Ising model on the pyrochlore lattice, with J₁, J₃ and h

The infinite pyrochlore lattice has sites (0,0,0), (1,1,0), (1,0,1), (0,1,1), repeated with periods (2,2,0), (2,0,2) and (0,2,2), with metric R² = x² + y² + z². Each site has a spin σ = ±1, and H = Σ J σᵢσⱼ − Σ h σᵢ, counting each pair once, with couplings labelled by symmetry class.

class | R² | example | pairs per site
1 | 2 | (0,0,0) to (1,1,0) | 3
3 | 8 | (0,0,0) to (−2,2,0), no site at its midpoint | 3

Bound the ground-state energy per site, E₀, for (J₁, J₃, h) = (3, 1, 21), (2, 1, 8), (2, 1, 1), (−2, 1, 2), (3, −1, 1), (2, −2, 5), (−3, 2, 1) and (−5, 4, 6).

With spatial averages M = ⟨σ⟩ and C = ⟨σᵢσⱼ⟩, the energy per site is E = 3J₁C₁ + 3J₃C₃ − hM. An inequality that holds in every state of a small cluster can be averaged over all the cluster's symmetry images. That makes it a linear constraint on these moments in any configuration, periodic or not. Below, a, b, c, … are the values on a cluster's sites, in order, and brackets give the classes of their pairs. Each step adds a constraint that the last optimum violates, and minimizes E again. The steps were picked from a wider search, with the final certificate known.

For (3, 1, 21), E = −21M + 9C₁ + 3C₃. Term by term, E ≥ −33 at the moments (M, C₁, C₃) = (1, −1, −1).
On the pair a (0,0,0), b (1,1,0) [in class 1], L₁ = ⟨(1−a)(1−b)⟩ = 1 − 2M + C₁ ≥ 0. It was −2 at the last optimum; now linear programming gives E ≥ −15 at (1, 1, −1).
On (0,0,0), (−2,2,0) [in class 3], L₂ = ⟨(1−a)(1−b)⟩ = 1 − 2M + C₃ ≥ 0. It was −2; now E ≥ −12 at (0, −1, −1).
On the equilateral triangle a (0,0,0), b (−2,2,0), c (−2,0,2) [all pairs in class 3], ⟨(a+b+c)²⟩ = 3 + 6C₃ ≥ 1, as the sum is odd, so L₃ = 1 + 3C₃ ≥ 0. It was −2; now E ≥ −11 at (1/3, −1/3, −1/3).
On the regular tetrahedron a (0,0,0), b (1,1,0), c (1,0,1), d (0,1,1) [all pairs in class 1], ⟨(a+b+c+d−1)²⟩ = 5 − 8M + 12C₁ ≥ 1, so L₄ = 1 − 2M + 3C₁ ≥ 0. It was −2/3; now E ≥ −21/2 at (1/2, 0, 0).
The certificate is E + 21/2 = (27/4)L₁ + 3L₂ + (3/4)L₄, in which no term is negative. From above, a search of periodic cells suggests σ = −1 only at (0,0,0), (3,2,1), (1,3,2), (2,1,3), with periods (4,0,0), (0,4,0), (0,0,4) (16-site cell). Per cell 24 of 48 and 24 of 48 pairs are antiparallel, which matches the optimum, so E₀ = −21/2.
Relative to the ordering energy (a uniformly random configuration’s energy minus this one’s), 21/2, the gap went 214%, 43%, 14%, 4.8%, 0, and dropping one constraint reopens it to 43% (L₁), 24% (L₂) or 4.8% (L₄). For general couplings the multipliers are (3h − 6J₁ − 18J₃)/4 on L₁, 3J₃ on L₂ and (6J₁ + 6J₃ − h)/4 on L₄. Varying h alone, the proof holds for 12 ≤ h ≤ 24. Above 24 the structure is beaten by σ = +1 everywhere, with moments (1, 1, 1).

For (2, 1, 8), E = −8M + 6C₁ + 3C₃. With L₁ to L₄, E ≥ −13/3 at (1/3, −1/9, −1/3).
The certificate is E + 13/3 = 2L₂ + (1/3)L₃ + 2L₄. Take σ = −1 only at (0,0,0), (−3,1,0), (5,1,0), (2,2,0), (0,−3,1), (0,1,1), (1,4,1), (0,5,1), (3,1,2), (1,2,3), (0,0,4), (1,0,5), with periods (2,2,4), (−2,4,2), (4,4,−4) (36-site cell). Per cell 60 of 108 and 72 of 108 pairs are antiparallel, which matches the optimum, so E₀ = −13/3.
Relative to the ordering energy, 13/3, dropping one constraint reopens the gap to 15% (L₂), 15% (L₃) or 62% (L₄). As M = 1/3 − (1/2)L₂ + (1/6)L₃, any configuration within ε of E₀ has 1/3 − (1/4)ε ≤ M ≤ 1/3 + (1/2)ε.

For (2, 1, 1), E = −M + 6C₁ + 3C₃. With L₁ to L₄, E ≥ −6 at (−1, −1, −1/3).
On (0,0,0), (1,1,0), (1,0,1) [all pairs in class 1], (a+b+c)² ≥ 1 gives L₅ = 1 + 3C₁ ≥ 0. It was −2; now E ≥ −3 at (0, −1/3, −1/3).
The certificate is E + 3 = L₃ + (1/2)L₄ + (3/2)L₅. Take σ = −1 only where 2x + y ≡ 0, 1 mod 4 (8-site cell). Per cell 16 of 24 and 16 of 24 pairs are antiparallel, which matches the optimum, so E₀ = −3.
Relative to the ordering energy, 3, the gap went 100%, 0, and dropping one constraint reopens it to 67% (L₃), 11% (L₄) or 100% (L₅). The simpler choice of σ = −1 only where x ≡ 0 mod 2 (4-site cell) has moments (0, −1/3, 1), so the certificate's nonzero term is L₃ = 4, and it lies 4 above the lower bound.

For (−2, 1, 2), E = −2M − 6C₁ + 3C₃. With L₁ to L₅, E ≥ −23/3 at (1/3, 1, −1/3).
On a (2,0,2), b (2,2,0), c (1,1,0), d (1,0,1) [bc, cd, da in class 1; ab in 3], one of a ≠ b, b = c, c = d, d = a must fail. Their failure rates obey (1 + C₃)/2 + 3(1 − C₁)/2 ≥ 1, or L₆ = 2 − 3C₁ + C₃ ≥ 0. It was −4/3; now E ≥ −5 at (1, 1, 1).
The certificate is E + 5 = L₂ + 2L₆. Take σ = +1 everywhere. Per cell 0 of 12 and 0 of 12 pairs are antiparallel, which matches the optimum, so E₀ = −5.
Relative to the ordering energy, 5, the gap went 53%, 0, and dropping one constraint reopens it to 18% (L₂) or 53% (L₆). For general couplings the multipliers are h/2 on L₂, (6J₃ − h)/2 on L₆ and (3h − 6J₁ − 18J₃)/2 on (1 − C₁). Varying h alone, the proof holds for 2 ≤ h ≤ 6.

For (3, −1, 1), E = −M + 9C₁ − 3C₃. With L₁ to L₆, E ≥ −6 at (0, −1/3, 1).
The certificate is E + 6 = (1/2)L₄ + (5/2)L₅ + 3(1 − C₃). Take σ = −1 only where x ≡ 0 mod 2 (4-site cell). Per cell 8 of 12 and 0 of 12 pairs are antiparallel, which matches the optimum, so E₀ = −6.
Relative to the ordering energy, 6, dropping one constraint reopens the gap to 5.6% (L₄) or 83% (L₅). As M = −(1/2)L₄ + (1/2)L₅, any configuration within ε of E₀ has −ε ≤ M ≤ (1/5)ε.

For (2, −2, 5), E = −5M + 6C₁ − 6C₃. With L₁ to L₆, E ≥ −17/2 at (1/2, 0, 1).
The certificate is E + 17/2 = (3/4)L₁ + (7/4)L₄ + 6(1 − C₃). Take σ = −1 only where x − y − z ≡ 2 mod 4 (4-site cell). Per cell 6 of 12 and 0 of 12 pairs are antiparallel, which matches the optimum, so E₀ = −17/2.
Relative to the ordering energy, 17/2, dropping one constraint reopens the gap to 5.9% (L₁) or 14% (L₄). For general couplings the multipliers are (3h − 6J₁)/4 on L₁, (6J₁ − h)/4 on L₄ and −3J₃ on (1 − C₃). Varying h alone, the proof holds for 4 ≤ h ≤ 12. Below 4 the structure is beaten by σ = −1 only where x ≡ 0 mod 2 (4-site cell), with moments (0, −1/3, 1). Above 12 it is beaten by σ = +1 everywhere, with moments (1, 1, 1).

For (−3, 2, 1), E = −M − 9C₁ + 6C₃. With L₁ to L₆, E ≥ −22/3 at (1/3, 5/9, −1/3).
On (−1,−1,0), (0,0,0), (1,0,1) [ab, bc in 1; ac in a further class 2, with R² = 6], (a−b+c)² ≥ 1 gives 1 − 2C₁ + C₂ ≥ 0. On the tetrahedron a (0,0,0), b (−2,2,0), c (0,1,1), d (−2,0,2) [ac in 1; bc, cd in 2; ab, ad, bd in 3], ⟨(a+b−c+d−1)²⟩ = 5 − 4M − 2C₁ + 6C₃ − 4C₂ ≥ 1, so 2 − 2M − C₁ + 3C₃ − 2C₂ ≥ 0. Adding these two with weights 2 and 1 cancels C₂ and leaves L₇ = 4 − 2M − 5C₁ + 3C₃ ≥ 0. It was −4/9; now E ≥ −64/9 at (1/9, 5/9, −1/3).
On a cluster of 12 sites, optimized weights (not listed), checked on all 2¹² states, give L₈ = 45 − 6M − 67C₁ + 32C₃ ≥ 0. It was −32/9; now E ≥ −20/3 at (11/39, 19/39, −1/3).
On a (3,0,−1), b (2,1,−1), c (3,−1,0), d (4,0,0), e (1,1,0), f (2,2,0), g (2,−1,1), k (1,0,1), l (0,1,1), m (4,1,1), o (3,2,1), p (2,3,1), r (2,0,2), s (3,1,2), t (0,2,2), u (1,3,2), v (2,1,3), w (1,2,3), add these lines, whose means follow the arrows:
  −2(a + c + d + e + f + k + o + r + s + t + u + w) → −24M
  −2(ac + ad + cd + tu + tw + uw) − 3(be + bf + el + fp + gk + gr + kl + mo + ms + op + rv + sv) − 6(ab + cg + dm + ef + ek + fo + kr + lt + os + pu + rs + vw) → −120C₁
  3(ak + ao + bg + bm + ce + cs + df + dr + eu + ft + gm + kw + lp + lv + ow + pv + rt + su) + 2(es + fr + ko) → 60C₃
Over 2¹⁸ states the least sum is −84, so L₉ = 7 − 2M − 10C₁ + 5C₃ ≥ 0. It was −4/39; now E ≥ −246/37 at (7/37, 55/111, −1/3).
The certificate is E + 246/37 = (41/74)L₃ + (4/37)L₈ + (13/74)L₉. Take σ = −1 only where 9x + 7y + z ≡ 0, 2, 6, 8, 16 mod 24 (24-site cell). Per cell 18 of 72 and 48 of 72 pairs are antiparallel, and the moments are (1/12, 1/2, −1/3), so −246/37 ≤ E₀ ≤ −79/12. The gap, (4/37)·(1/3) + (13/74)·(1/6) = 29/444, comes from L₈ = 1/3 and L₉ = 1/6. The search did not close it.
Relative to the ordering energy, 79/12, the gap went 11%, 8.0%, 1.3%, 0.99%, and dropping one constraint widens it to 18% (L₃), 4.6% (L₈) or 1.3% (L₉). The simpler choice of σ = −1 only at (0,0,0), (1,1,0), (3,3,0), (1,0,1), (0,1,1), (0,2,2), (1,2,3), (0,3,3), with periods (2,0,2), (2,4,−2), (−2,4,2) (16-site cell) has moments (0, 1/2, −1/3), so the certificate's nonzero terms are L₈ = 5/6 and L₉ = 1/3, and it lies (4/37)·(5/6) + (13/74)·(1/3) = 11/74 above the lower bound.

For (−5, 4, 6), E = −6M − 15C₁ + 12C₃. With L₁ to L₉, E ≥ −13 at (1/3, 7/15, −1/3).
On a cluster of 18 sites, optimized weights (not listed), checked on all 2¹⁸ states, give L₁₀ = 52 − 58M − 23C₁ + 69C₃ ≥ 0. It was −16/15; now E ≥ −3455/267 at (251/801, 377/801, −1/3).
The certificate is E + 3455/267 = (113/267)L₃ + (122/89)L₉ + (5/89)L₁₀. Take σ = −1 only at (1,3,−2), (0,−1,−1), (1,2,−1), (0,0,0), (1,1,0), (1,0,1), (0,1,1), (1,−1,2), (0,2,2), (1,−2,3), (0,3,3), (0,4,4), with periods (4,0,0), (2,6,0), (2,0,6) (36-site cell). Per cell 32 of 108 and 72 of 108 pairs are antiparallel, and the moments are (1/3, 11/27, −1/3), so −3455/267 ≤ E₀ ≤ −109/9. The gap, (122/89)·(16/27) + (5/89)·(8/27) = 664/801, comes from L₉ = 16/27 and L₁₀ = 8/27. The search did not close it.
Relative to the ordering energy, 109/9, the gap went 7.3%, 6.8%, and dropping one constraint widens it to 8.4% (L₃), 7.3% (L₉) or 7.3% (L₁₀). The simpler choice of σ = −1 only where 9x + 7y + z ≡ 0, 2, 6, 8, 16 mod 24 (24-site cell) has moments (1/12, 1/2, −1/3), so the certificate's nonzero terms are L₉ = 1/6 and L₁₀ = 38/3, and it lies (122/89)·(1/6) + (5/89)·(38/3) = 251/267 above the lower bound.

The searches whose results were kept took 4 s.